Mean-field theory and entanglement in the transverse-field Ising model on a square with a triangular roof

Each site has a spin ½ with Pauli matrices X, Y, Z, and a string is a product of these. Is the lowest energy of a product of single-site states also a lower bound on the lowest eigenvalue E₀?
  (a) H = 2Z₁Z₂ + Z₁Z₄ + 2Z₁Z₅ + Z₂Z₃ + 2Z₂Z₅ + Z₃Z₄ − 2X₁ − 2X₂ − 2X₃ − 2X₄ − 2X₅
  (b) H = Z₁Z₂ + 2Z₁Z₄ + 2Z₁Z₅ + 2Z₂Z₃ + 2Z₂Z₅ + 2Z₃Z₄ − 2X₁ − 5X₂ − 2X₃ − 2X₄ − X₅

Bounds are rounded outwards (lower ones down, upper ones up). Percentages come from the rounded numbers as printed.

(a) Such a product, with Bloch vectors (xᵢ, yᵢ, zᵢ), has the energy E = 2z₁z₂ + z₁z₄ + 2z₁z₅ + z₂z₃ + 2z₂z₅ + z₃z₄ − 2x₁ − 2x₂ − 2x₃ − 2x₄ − 2x₅. Each vector has length at most 1, so with one Lagrange multiplier for each site,
  L = 3(x₁² + z₁²) + 3(x₂² + z₂²) + 3(x₃² + z₃²) + 3(x₄² + z₄²) + 2(x₅² + z₅²) ≤ 14,
and completing the squares gives
  2E + L + 22/3 = 2(x₅ − 1)² + (1/3)(3x₁ − 2)² + (1/3)(3x₂ − 2)² + (1/3)(3x₃ − 2)² + (1/3)(3x₄ − 2)² + 2(z₁ + z₂ + z₅)² + (z₁ + z₄)² + (z₂ + z₃)² + (1/2)(2z₃ + z₄)² + (3/2)z₄².
So every product of single-site states, and every mixture of them, has E ≥ −(14 + 22/3)/2 = −32/3 ≥ −10.6667.

Now allow entanglement, and take these blocks side by side (unnormalized, with Z = 1 on ↑):
  |↑↑↑⟩ + 2|↑↑↓⟩ + 2|↑↓↑⟩ + 2|↑↓↓⟩ + 2|↓↑↑⟩ + 2|↓↑↓⟩ + 2|↓↓↑⟩ + |↓↓↓⟩ on sites 1, 2 and 5, with ⟨X₁⟩ = ⟨X₂⟩ = ⟨X₅⟩ = 12/13, ⟨Z₁⟩ = ⟨Z₂⟩ = 0, ⟨Z₁Z₂⟩ = ⟨Z₁Z₅⟩ = ⟨Z₂Z₅⟩ = −3/13
  3|↑↑⟩ + 4|↑↓⟩ + 4|↓↑⟩ + 3|↓↓⟩ on sites 3 and 4, with ⟨X₃⟩ = ⟨X₄⟩ = 24/25, ⟨Z₃⟩ = ⟨Z₄⟩ = 0, ⟨Z₃Z₄⟩ = −7/25
A term's mean is the product of its parts' means in the blocks. This gives ⟨H⟩ = 2·(−3/13) + 2·(−3/13) + 2·(−3/13) − 7/25 − 2·(12/13) − 2·(12/13) − 2·(24/25) − 2·(24/25) − 2·(12/13) = −3589/325 ≤ −11.0430. That is 3.5% deeper than the bound on products. So mean-field theory gives no lower bound, and every ground state is entangled.

On any set of mutually anticommuting strings P, Σ⟨P⟩² ≤ 1, because the operator Σ⟨P⟩P has the mean Σ⟨P⟩² and squares to that same number. These inequalities can be added with weights. The weighted sets
  3 × {Z₁Z₂, X₁}
  2 × {Z₂Z₃, X₃}
  2 × {Z₁Z₄, X₄}
  1 × {Z₃Z₄, X₃}
  1 × {Z₃Z₄, X₄}
  3 × {Z₁Z₅, X₅}
  3 × {Z₂Z₅, X₂}
add up to 3⟨Z₁Z₂⟩² + 2⟨Z₁Z₄⟩² + 3⟨Z₁Z₅⟩² + 2⟨Z₂Z₃⟩² + 3⟨Z₂Z₅⟩² + 2⟨Z₃Z₄⟩² + 3⟨X₁⟩² + 3⟨X₂⟩² + 3⟨X₃⟩² + 3⟨X₄⟩² + 3⟨X₅⟩² ≤ 15. By Cauchy–Schwarz, with each squared coupling divided by its coefficient in that sum,
  ⟨H⟩² ≤ 15·(4/3 + 1/2 + 4/3 + 1/2 + 4/3 + 1/2 + 4/3 + 4/3 + 4/3 + 4/3 + 4/3) = 365/2,
so all states have ⟨H⟩ ≥ −√730/2 ≥ −13.5093.

Hence −13.5093 ≤ E₀ ≤ −11.0430, a gap of 22% of the trial energy's depth below the spectrum's mean (at 0). Numerically (uncertified) E₀ ≈ −11.3599, so the lower bound has 87% of the slack.

(b) Here E = z₁z₂ + 2z₁z₄ + 2z₁z₅ + 2z₂z₃ + 2z₂z₅ + 2z₃z₄ − 2x₁ − 5x₂ − 2x₃ − 2x₄ − x₅. With
  L = 4(x₁² + z₁²) + 6(x₂² + z₂²) + 3(x₃² + z₃²) + 4(x₄² + z₄²) + 2(x₅² + z₅²) ≤ 19,
we have
  2E + L + 8 = (2x₁ − 1)² + (2x₄ − 1)² + (1/2)(2x₅ − 1)² + (1/3)(3x₃ − 2)² + (1/6)(6x₂ − 5)² + 2(z₁ + z₂ + z₅)² + (1/2)(2z₁ − z₂ + 2z₄)² + (1/2)(z₂ + 2z₃ + 2z₄)² + (z₂ + z₃)² + 2z₂².
So every product of single-site states has E ≥ −(19 + 8)/2 = −27/2 = −13.5.

Now allow entanglement, and start from the state with X₁ = X₂ = X₃ = X₄ = X₅ = 1. With c = cos θ and s = sin θ, U = exp(iθG/2) has U†PU = cP + i·sPG if P anticommutes with G. Apply U in turn for
  G = Y₁Z₅, c₁ = 4/5, s₁ = −3/5
  G = Z₁Y₄, c₂ = 15/17, s₂ = −8/17
  G = Y₃Z₄, c₃ = 15/17, s₃ = −8/17
  G = Y₂Z₃, c₄ = 24/25, s₄ = −7/25
Only products of the fixed strings have nonzero means in the starting state, so ⟨Z₁Z₂⟩ = s₂s₃s₄ = −448/7225, ⟨Z₁Z₄⟩ = s₂ = −8/17, ⟨Z₁Z₅⟩ = s₁ = −3/5, ⟨Z₂Z₃⟩ = s₄ = −7/25, ⟨Z₂Z₅⟩ = s₁s₂s₃s₄ = 1344/36125, ⟨Z₃Z₄⟩ = s₃ = −8/17, ⟨X₁⟩ = c₁c₂ = 12/17, ⟨X₂⟩ = c₄ = 24/25, ⟨X₃⟩ = c₃c₄ = 72/85, ⟨X₄⟩ = c₂c₃ = 225/289, ⟨X₅⟩ = c₁ = 4/5. This gives ⟨H⟩ = −448/7225 + 2·(−8/17) + 2·(−3/5) + 2·(−7/25) + 2·(1344/36125) + 2·(−8/17) − 2·(12/17) − 5·(24/25) − 2·(72/85) − 2·(225/289) − 4/5 ≤ −13.8929. That is 2.9% deeper than the bound on products, so the ground state is entangled.

The weighted sets
  1 × {Z₁Z₂, X₁}
  1 × {Z₁Z₂, X₂}
  4 × {Z₂Z₃, X₂}
  1 × {Z₁Z₄, X₁}
  4 × {Z₁Z₄, X₄}
  4 × {Z₃Z₄, X₃}
  2 × {Z₁Z₅, X₁}
  2 × {Z₁Z₅, X₅}
  4 × {Z₂Z₅, X₂}
add up to 2⟨Z₁Z₂⟩² + 5⟨Z₁Z₄⟩² + 4⟨Z₁Z₅⟩² + 4⟨Z₂Z₃⟩² + 4⟨Z₂Z₅⟩² + 4⟨Z₃Z₄⟩² + 4⟨X₁⟩² + 9⟨X₂⟩² + 4⟨X₃⟩² + 4⟨X₄⟩² + 2⟨X₅⟩² ≤ 23. By Cauchy–Schwarz,
  ⟨H⟩² ≤ 23·(1/2 + 4/5 + 4/4 + 4/4 + 4/4 + 4/4 + 4/4 + 25/9 + 4/4 + 4/4 + 1/2) = 11983/45,
so all states have ⟨H⟩ ≥ −16.3184.

Hence −16.3184 ≤ E₀ ≤ −13.8929, a gap of 17% of the trial energy's depth below the spectrum's mean (at 0). Numerically E₀ ≈ −14.1302, so the lower bound has 90% of the slack.